Quantum Max Cut on a graph with 13 vertices and 20 edges

On 13 qubits, hᵢⱼ = (1 − SWAPᵢⱼ)/2 projects on a singlet. Bound the top eigenvalue λ of Σ hᵢⱼ over the 20 edges 1–2, 1–8, 2–3, 2–4, 2–8, 3–4, 4–5, 4–6, 4–11, 5–6, 5–13, 6–7, 7–8, 7–9, 8–9, 8–12, 9–10, 10–11, 11–12, 12–13.

Bounds are rounded outwards (lower ones down, upper ones up). Percentages come from the printed bounds, and the share of λ that the matching achieves is rounded down.

Any state's score bounds λ from below. A maximum cut, {1,3,6,8,9,11,13} | {2,4,5,7,10,12}, misses 1–8, 2–4, 4–5, 8–9, and scores 16/2 as a product state. Singlets on the matching 2–3, 4–11, 5–13, 6–7, 8–12, 9–10 leave 1/4 on the other edges, and score 6 + 14/4 = 9.5.

From above, a star of d edges has Σh ≤ (d+1)/2, so the positive parts of 2⟨h⟩ − 1 form a fractional matching. Its dual, yᵢ + yⱼ ≥ 1 with y = 1/2 on every vertex, gives λ ≤ (20 + 6.5)/2 = 13.25.

Squares of Hermitian operators are nonnegative, and expand by h² = h and {hᵢⱼ, hᵢₖ} = (hᵢⱼ + hᵢₖ − hⱼₖ)/2. Images are under (1 3)(4 8)(5 9)(6 7)(10 13)(11 12).
  (2 − (h₄,₅ + h₄,₆ + h₄,₁₁))² = 4 − 2(h₄,₅ + h₄,₆ + h₄,₁₁) − 0.5(h₅,₆ + h₅,₁₁ + h₆,₁₁), weight 12, 2 images
  (6 − 3h₄,₅ − 2h₅,₆ − 4h₅,₁₃)² = 36 − 18h₄,₅ − 13h₅,₆ − 22h₅,₁₃ − 3h₄,₆ − 6h₄,₁₃ − 4h₆,₁₃, weight 4, 2 images
  (6 − 3h₄,₆ − 2h₅,₆ − 4h₆,₇)² = 36 − 18h₄,₆ − 13h₅,₆ − 22h₆,₇ − 3h₄,₅ − 6h₄,₇ − 4h₅,₇, weight 4, 2 images
  (9 − 6h₄,₁₁ − 4h₁₀,₁₁ − 3h₁₁,₁₂)² = 81 − 51h₄,₁₁ − 38h₁₀,₁₁ − 30h₁₁,₁₂ − 12h₄,₁₀ − 9h₄,₁₂ − 6h₁₀,₁₂, weight 3, 2 images
  (4 − 3h₅,₁₃ − 2h₁₂,₁₃)² = 16 − 12h₅,₁₃ − 9h₁₂,₁₃ − 3h₅,₁₂, weight 7, 2 images
  (3 − 2(h₁,₂ + h₁,₈ + h₂,₈))² = 9 − 6(h₁,₂ + h₁,₈ + h₂,₈), weight 30, 2 images
  (3 − 2(h₄,₅ + h₄,₆ + h₅,₆))² = 9 − 6(h₄,₅ + h₄,₆ + h₅,₆), weight 12, 2 images
The weighted sum is ≥ 0, with constant 2×12×4 + 2×4×36 + 2×4×36 + 2×3×81 + 2×7×16 + 2×30×9 + 2×12×9 = 2138. Dropping non-edges, each coefficient of −h should reach 180:
  1–2, 2–3: 30×6 = 180
  1–8, 3–4: 30×6 = 180
  2–4, 2–8: 30×6 = 180
  4–5, 8–9: 12×2 + 4×18 + 4×3 + 12×6 = 180
  4–6, 7–8: 12×2 + 4×3 + 4×18 + 12×6 = 180
  4–11, 8–12: 12×2 + 3×51 = 177, short by 3 each
  5–6, 7–9: 12×0.5 + 2×4×13 + 12×6 = 182
  5–13, 9–10: 4×22 + 7×12 = 172, short by 8 each
  6–7: 2×4×22 = 176, short by 4
  10–11, 12–13: 3×38 + 7×9 = 177, short by 3 each
  11–12: 2×3×30 = 180
Since h ≤ 1, λ ≤ (2138 + 32)/180 < 12.0556.

Diagonalization certifies 10.9319 ≤ λ ≤ 10.9320. Measured from the lower end, the stars are 21% off and these squares 10%. At level k of a hierarchy, a semidefinite program finds the best sum of squares of degree-k polynomials in Paulis or swaps:
  Pauli level 1 (42 moments): λ ≤ 14.9994, 37% off
  swap level 1 (1137 moments, 0.7 s): λ ≤ 11.3577, 3.9% off
  Pauli level 2 (1137 moments, 1 s): λ ≤ 11.0930, 1.5% off

Uncertified ⟨h⟩ at swap level 1 (in brackets, the top eigenstate), for one edge of each symmetry class: 0.66 (0.69) on 1–2, 0.53 (0.43) on 1–8, 0.30 (0.29) on 2–4, 0.38 (0.23) on 4–5, 0.50 (0.58) on 4–6, 0.68 (0.72) on 4–11, 0.55 (0.51) on 5–6, 0.80 (0.85) on 5–13, 0.75 (0.70) on 6–7, 0.61 (0.57) on 10–11, 0.59 (0.50) on 11–12. The relaxation puts 24.143 on the 78 pairs within {1…13}, where a total spin ≥ 1/2 allows (13 − 1)(13 + 3)/8 = 24. That constraint alone gives 11.3527, closing 1% of the gap.

By the printed squares alone, the matching achieves 9.5/12.0556 ≥ 78.8% of λ.